Building Bazley's bound for ¹Σ⁺, ³Σ⁺ and ³Π in Li₂H₂⁶⁺ (line, R = 1.25 bohr)

Two electrons move in the continuum around fixed nuclei: Li(1), H(1), Li(2) and H(2) lie on a line in that order, with spacing R, where R = 1.25. In atomic units Ĥ = h₁ + h₂ + 1/r₁₂, with h = −∇²/2 − 3/r_Li(1) − 1/r_H(1) − 3/r_Li(2) − 1/r_H(2). Energies omit the nuclear repulsion, 3·3/1.25 + 1/2.5 + 9/2.5 + 3/3.75 = 12. The point group is C∞v, of whose rotations about the z axis only multiples of 45° are used to sort the states. In each of the sectors ¹Σ⁺ (totally symmetric), ³Σ⁺ and ³Π (transforming like x), the levels are E₀ ≤ E₁ ≤ …, with each multiplet counted once. Which configurations carry the lower bound on E₀?

Bounds are rounded outwards (lower ones down, upper ones up). Gaps and percentages come from the printed numbers.

The states of h below −1.54 are counted by the eigenvalues above 1 of its Birman–Schwinger kernel. Expanding that in 2024 Sturmians, with a bound on the rest, shows that eigenvalue number 27 is at most 0.983, so there are only 26: 10×σ + 5×π + 2×δ + φ. Gaussian orbitals |i⟩ approximate those, and 2×σ + 2×π more, marked °, allow for correlation. Bounds on their residuals prove h ≥ Σ eᵢ|i⟩⟨i| − 1.54(1 − P), where P projects on all 32. These are the main ones used below, with their radius about the centre of charge, their mean inverse distance from each kind of centre (which shows where they sit) and their e:

orbital | √⟨r²⟩ | ⟨1/r_Li(1)⟩ | ⟨1/r_H(1)⟩ | ⟨1/r_Li(2)⟩ | ⟨1/r_H(2)⟩ | e
1σ | 1.07 | 0.43 | 0.84 | 2.95 | 0.78 | −7.328
2σ | 1.59 | 2.91 | 0.86 | 0.45 | 0.28 | −6.824
3σ | 1.13 | 0.88 | 1.56 | 0.90 | 0.50 | −4.562
1π | 1.53 | 0.54 | 0.77 | 0.79 | 0.48 | −3.585
4σ | 2.1 | 0.36 | 0.52 | 0.99 | 1.31 | −3.514
2π | 1.9 | 0.72 | 0.64 | 0.61 | 0.44 | −3.027
5σ | 2.2 | 0.65 | 0.69 | 0.51 | 0.40 | −2.851
7σ | 2.5 | 0.65 | 0.68 | 0.55 | 0.42 | −2.366
3π | 2.4 | 0.50 | 0.54 | 0.53 | 0.51 | −2.208
4π | 2.8 | 0.40 | 0.44 | 0.47 | 0.34 | −2.018
7π° | 2.2 | 0.54 | 0.62 | 1.21 | 0.54 | −0.883

Without repulsion a configuration has its bare energy, the sum of its e. A state with an electron outside P is only known to lie above −7.328 − 1.54 = −8.868, a ceiling on every bound from these orbitals. Bazley's projection restores part of the repulsion: by Cauchy–Schwarz, 1/r₁₂ is at least the operator that is (Q r₁₂ Q)⁻¹ on a set Q of configurations and 0 elsewhere, so that replacement lowers every level. A bound is set either by an eigenvalue of the matrix inside Q or by something left outside. Q starts from the lowest configuration. Each later step adds the lowest one outside if that holds the bound down, and otherwise the one that gains most at that step. The first few give a certificate: with their bare energies D on a diagonal and a rounded matrix M ≥ Q r₁₂ Q, completing squares in D + M⁻¹ − x leaves as many negative ones as there are eigenvalues below x. That is done with the exact M⁻¹ and shown rounded, without terms under 0.0005, and rounding M and x can leave it a little below the table's row for the same configurations. The conclusions use each table's last row, and not these short certificates.

¹Σ⁺ has 12·13/2 (σ⊗σ) + 7·8/2 (π⊗π) + 2·3/2 (δ⊗δ) + 1·2/2 (φ⊗φ) = 110 configurations. From above, 256 correlated Gaussians give −13.7225, which leaves 0.9335 to recover from bare (1σ)².

added to Q | its bare energy | bound set by | E₀ ≥ | recovered
(1σ)² | −7.328 − 7.328 = −14.656 | 1σ 2σ | −14.152 | 54.0%
1σ 2σ | −7.328 − 6.824 = −14.152 | Q's matrix | −13.760 | 96.0%
2σ 3σ | −6.824 − 4.562 = −11.386 | Q's matrix | −13.756 | 96.4%
1σ 3σ | −7.328 − 4.562 = −11.890 | Q's matrix | −13.753 | 96.7%
1σ 5σ | −7.328 − 2.851 = −10.179 | Q's matrix | −13.751 | 96.9%
(2σ)² | −6.824 − 6.824 = −13.648 | Q's matrix | −13.750 | 97.1%
2σ 4σ | −6.824 − 3.514 = −10.338 | Q's matrix | −13.749 | 97.2%
all 110 |  | Q's matrix | −13.744 | 97.7%

For the first three, with x = −13.757:

rows of M | rows of M⁻¹, to four decimals | diagonal of D + M⁻¹ − x
0.766  −0.223  0.049 | 1.3428  0.1224  −0.0267 | 0.4438
−0.223  2.404  −0.193 | 0.1224  0.4313  0.0489 | 0.0363
0.049  −0.193  1.578 | −0.0267  0.0489  0.6405 | 3.0115

The quadratic form is about 3.012(v₃ − 0.009v₁ + 0.016v₂)² + 0.444(v₁ + 0.277v₂)² + 0.0014v₂². Outside Q nothing is below (2σ)² at −13.648, so E₀ ≥ −13.757, against the table's −13.756. Ignoring everything outside Q, (1σ)² alone, with its own ⟨r₁₂⟩, would give the false −14.656 + 1/0.7656 ≈ −13.350.

³Σ⁺ has 12·11/2 (σ⊗σ) + 7·6/2 (π⊗π) + 2·1/2 (δ⊗δ) = 88 configurations. From above, 256 correlated Gaussians give −13.7129, which leaves 0.4391 to recover from bare 1σ 2σ.

added to Q | its bare energy | bound set by | E₀ ≥ | recovered
1σ 2σ | −7.328 − 6.824 = −14.152 | Q's matrix | −13.748 | 92.0%
2σ 3σ | −6.824 − 4.562 = −11.386 | Q's matrix | −13.742 | 93.4%
1σ 3σ | −7.328 − 4.562 = −11.890 | Q's matrix | −13.738 | 94.3%
1σ 5σ | −7.328 − 2.851 = −10.179 | Q's matrix | −13.737 | 94.5%
2σ 4σ | −6.824 − 3.514 = −10.338 | Q's matrix | −13.736 | 94.7%
2σ 7σ | −6.824 − 2.366 = −9.190 | Q's matrix | −13.736 | 94.7%
1σ 4σ | −7.328 − 3.514 = −10.842 | Q's matrix | −13.735 | 95.0%
all 88 |  | Q's matrix | −13.733 | 95.4%

For the first three, with x = −13.739:

rows of M | rows of M⁻¹, to four decimals | diagonal of D + M⁻¹ − x
2.471  −0.269  −0.217 | 0.4166  0.0642  0.0563 | 0.0036
−0.269  1.726  0.023 | 0.0642  0.5894  0.0002 | 2.9424
−0.217  0.023  1.579 | 0.0563  0.0002  0.6410 | 2.4900

The quadratic form is about 2.942(v₂ + 0.022v₁)² + 2.490(v₃ + 0.023v₁)² + 0.0010v₁². Outside Q nothing is below 1σ 4σ at −10.842, so E₀ ≥ −13.739, against the table's −13.738.

³Π has 12·7 (σ⊗π) + 7·2 (π⊗δ) + 2·1 (δ⊗φ) = 100 configurations. From above, 256 correlated Gaussians give −10.2726, which leaves 0.6404 to recover from bare 1σ 1π.

added to Q | its bare energy | bound set by | E₀ ≥ | recovered
1σ 1π | −7.328 − 3.585 = −10.913 | 2σ 1π | −10.409 | 78.7%
2σ 1π | −6.824 − 3.585 = −10.409 | 1σ 2π | −10.355 | 87.1%
1σ 2π | −7.328 − 3.027 = −10.355 | Q's matrix | −10.325 | 91.8%
1σ 4π | −7.328 − 2.018 = −9.346 | Q's matrix | −10.318 | 92.9%
1σ 3π | −7.328 − 2.208 = −9.536 | Q's matrix | −10.314 | 93.5%
1π 4σ | −3.585 − 3.514 = −7.099 | Q's matrix | −10.311 | 94.0%
1σ 7π° | −7.328 − 0.883 = −8.211 | Q's matrix | −10.308 | 94.5%
all 100 |  | Q's matrix | −10.291 | 97.1%

For the first four, with x = −10.319:

rows of M | rows of M⁻¹, to four decimals | diagonal of D + M⁻¹ − x
1.694  −0.055  −0.425  −0.279 | 0.6344  0.0206  0.1277  0.0692 | 0.0404
−0.055  2.201  −0.076  −0.011 | 0.0206  0.4556  0.0201  0.0048 | 0.3656
−0.425  −0.076  2.193  −0.129 | 0.1277  0.0201  0.4835  0.0351 | 0.4475
−0.279  −0.011  −0.129  2.799 | 0.0692  0.0048  0.0351  0.3658 | 1.3388

The quadratic form is about 1.339(v₄ + 0.052v₁ + 0.004v₂ + 0.026v₃)² + 0.447(v₃ + 0.282v₁ + 0.045v₂)² + 0.365(v₂ + 0.040v₁)² + 0.0008v₁². Outside Q nothing is below 2σ 2π at −9.851, so E₀ ≥ −10.319, against the table's −10.318.

Taking out of the full Q every configuration with an orbital of one symmetry lowers the bounds by:

orbitals | ¹Σ⁺ | ³Σ⁺ | ³Π
σ | 0.912 (to bare (1σ)²) | 0.419 (to bare 1σ 2σ) | 0.622 (to bare 1σ 1π)
π | 0.001 | under 0.001 | 0.622 (to bare 1σ 1π)
δ | under 0.001 | under 0.001 | 0.002
φ | under 0.001 | unused | under 0.001

The full bounds took 41 s. In the vector that attains each (uncertified), the slack comes from the projected repulsion and from replacing h by e. Those two parts reach from the unrounded bound up to that vector's own true energy, and so need not add up to the gap to the Gaussians' upper bound. That gap is also given relative to the ionization energy (the ion's ground energy, from a separate trial function, less this level's upper bound: −7.321 + 13.722 = 6.401 for ¹Σ⁺, −7.321 + 13.712 = 6.391 for ³Σ⁺, −7.321 + 10.272 = 2.951 for ³Π).

sector | leading weights | true − projected repulsion | ⟨h₁ + h₂⟩ − bare | gap
¹Σ⁺ | 1σ 2σ 0.929, (1σ)² 0.061, (2σ)² 0.0081 | 0.4368 − 0.4329 = 0.0039 | 0.0177 | 0.0215 (0.34%)
³Σ⁺ | 1σ 2σ 0.998, 1σ 3σ 0.00049, 2σ 3σ 0.00042 | 0.4188 − 0.4166 = 0.0022 | 0.0178 | 0.0201 (0.31%)
³Π | 1σ 1π 0.902, 1σ 2π 0.088, 1σ 4π 0.0029 | 0.5704 − 0.5584 = 0.0120 | 0.0088 | 0.0184 (0.62%)